Band minimum with Rashba spin–orbit coupling and a Zeeman term, in a rectangular lattice with plane group p2gg

A spin-½ particle in the infinite plane has H = p² + 0.8 p₁σy − 0.8 p₂σx + 0.3 σz + V, where p₁ and p₂ are the components of −i∇ along ∇x and across it (on the side of ∇y), and

V = −2.5 C₁ + 1.5 C₂ + 1.5 C₃
C₁ = cos x cos y
C₂ = cos 2x
C₃ = sin x sin 2y

The coordinates are the phases bᵢ·r of the cell's reciprocal basis, so ∇² = ∂x² + 2∂y², with energies in units of ħ²b₁²/2m. Reciprocal vectors G = (h, j) have integer entries, and |G|² = h² + 2j². Bound its least energy E₁ over all Bloch vectors.

Bounds are rounded outwards (lower ones down, upper ones up), and squared distances are rounded up. Percentages come from the printed numbers.

Term by term V ≥ −(2.5×1 + 1.5×1 + 1.5×1) = −5.5, and subdividing the cell proves V ≥ v = −3.23. First bound E₀, the least energy of p² + V, whose eigenfunction is positive and so fully symmetric.

function | t = p² | mean square
f₁ = 1 | 0 | 1
f₂ = cos x cos y | 3 | 1/4
f₃ = cos 2x | 4 | 1/2
f₄ = sin 2x sin y | 6 | 1/4
f₅ = cos 2y | 8 | 1/2
f₆ = sin x sin 2y | 9 | 1/4
f₇ = cos 3x cos y | 11 | 1/4
f₈ = cos 2x cos 2y | 12 | 1/4
f₉ = sin 2x sin 3y | 22 | 1/4

C₁f₁ = f₂
C₂f₁ = f₃
C₃f₁ = f₆
Vf₁ = −2.5 f₂ + 1.5 f₃ + 1.5 f₆
C₁f₂ = (1/4) f₁ + (1/4) f₃ + (1/4) f₅ + (1/4) f₈
C₂f₂ = (1/2) f₂ + (1/2) f₇
C₃f₂ = (1/4) f₄ + (1/4) f₉
Vf₂ = −0.625 f₁ + 0.75 f₂ − 0.625 f₃ + 0.375 f₄ − 0.625 f₅ + 0.75 f₇ − 0.625 f₈ + 0.375 f₉

Orthogonal to f₁ and f₂, p² + V ≥ t + v ≥ 4 − 3.23 = 0.77. So E = −0.885 is a lower bound if the Schur complement of p² + V − E on f₁ and f₂ is nonnegative. Each other function lowers that by at most the product of its couplings over t + v − E, which leaves [[a, b], [b, c]], with
a = 0.885 − 1.125/1.655 − 0.5625/6.655 ≥ 0.1207
c = 1.15875 − 0.1953125/1.655 − (9/256)/3.655 − 0.1953125/5.655 − 0.140625/8.655 − (25/256)/9.655 − (9/256)/19.655 ≥ 0.9684
|b| = |−0.625 + 0.46875/1.655| ≤ 0.3418
As a > 0 and ac ≥ b², E₀ ≥ −0.885. From above, f₁ + u f₂ has energy (−1.25 u + 0.9375 u²)/(1 + 0.25 u²), and u = 0.61 gives E₀ ≤ −0.378. More functions give −0.6131 ≤ E₀ ≤ −0.6130.

Without V the least energy is min [p² − √(0.64 p² + 0.09)] = −0.300625, so E₁ ≥ −3.531. Multiplying the minimizing spinor plane wave by that eigenfunction gives E₁ ≤ E₀ − 0.300625 ≤ −0.913. Completing squares, H = (p₁ + 0.4σy)² + (p₂ − 0.4σx)² − 0.32 + 0.3σz + V. A gauge field, even a matrix one, can't bring the kinetic energy below that of the spinor's modulus, so this diamagnetic inequality gives E₁ ≥ E₀ − 0.32 − 0.3 ≥ −1.234. Or give a share s of p² to the spin terms and the rest to V, and add the two parts' least energies. These rows include the best of s = 0.1, 0.2, …, 0.9:

s | spin part ≥ | lattice part ≥ | E₁ ≥
0.2 | −0.829 | −0.713 | −1.542
0.4 | −0.457 | −0.855 | −1.312
0.6 | −0.352 | −1.079 | −1.431

V's symmetries, with the spin turned to match and time reversed for each reflection, leave 1/4 of the zone, a quadrilateral with corners Γ = (0, 0), X = (1/2, 0), Y = (0, 1/2) and S = (1/2, 1/2). Keep 214 spinor waves, and use H ≥ p² − 0.8 |p| − 3.53 on the rest, with |p| ≥ |G| − max |k|, in a Schur complement at energy 0.8, to get a lower matrix. Cut the domain into cells, and let μ be the lower matrix's least eigenvalue at k, which is at most the lowest band there. For any point c, μ − |k − c|² is concave in k, so its least value at the corners bounds the whole cell. With rounded entries, eight triangles give E₁ ≥ −0.993:

corners | μ there | c | squared distance to c | least difference
Γ, (0, 1/4), (1/8, 1/8) | −0.968, −0.952, −0.964 | (0, 0.11) | 0.025, 0.040, 0.017 | −0.993
Γ, (1/4, 0), (1/8, 1/8) | −0.968, −0.961, −0.964 | (0.11, 0.03) | 0.014, 0.022, 0.019 | −0.983
(0, 1/4), Y, (1/4, 1/4) | −0.952, −0.847, −0.936 | (0.09, 0.27) | 0.009, 0.114, 0.027 | −0.963
(1/8, 1/8), (0, 1/4), (1/4, 1/4) | −0.964, −0.952, −0.936 | (0.09, 0.18) | 0.008, 0.018, 0.036 | −0.972
(1/8, 1/8), (1/4, 0), (1/4, 1/4) | −0.964, −0.961, −0.936 | (0.25, 0.1) | 0.017, 0.020, 0.045 | −0.981
(1/4, 0), X, (1/4, 1/4) | −0.961, −0.919, −0.936 | (0.29, 0.1) | 0.022, 0.065, 0.047 | −0.984
(1/4, 1/4), Y, S | −0.936, −0.847, −0.790 | (0.19, 0.32) | 0.014, 0.101, 0.161 | −0.951
(1/4, 1/4), X, S | −0.936, −0.919, −0.790 | (0.46, 0.19) | 0.052, 0.074, 0.194 | −0.993

Ritz's value at Γ gives E₁ ≤ −0.967769. The slack is the distance to the best upper bound, as a share of E₀ − E₁ ≈ 0.355. Now bisect the worst cell repeatedly, each half keeping its parent's bound if that is better. Here the corner values and distances aren't rounded.

method | E₁ ≥ | slack | time
diamagnetic | −1.234 | 75% | –
sharing, s = 0.4 | −1.312 | 97% | –
two triangles | −1.077 | 31% | 0.1 s
eight triangles | −0.992 | 6.8% | 0.7 s
30 triangles | −0.9698 | 0.57% | 2.6 s
120 triangles | −0.967786 | 0.0048% | 11 s

So −0.967786 ≤ E₁ ≤ −0.967769. The spin terms gain between 1.17 and 1.19 times what they do without V. At other couplings:

spin–orbit terms times | E₀ − E₁ | without V | a near-best k
0.5 | [0.312, 0.313] | 0.300 | (0, 0)
1 | [0.354, 0.355] | 0.301 | (0, 0)
1.5 | [0.544, 0.545] | 0.423 | (0, 0.48)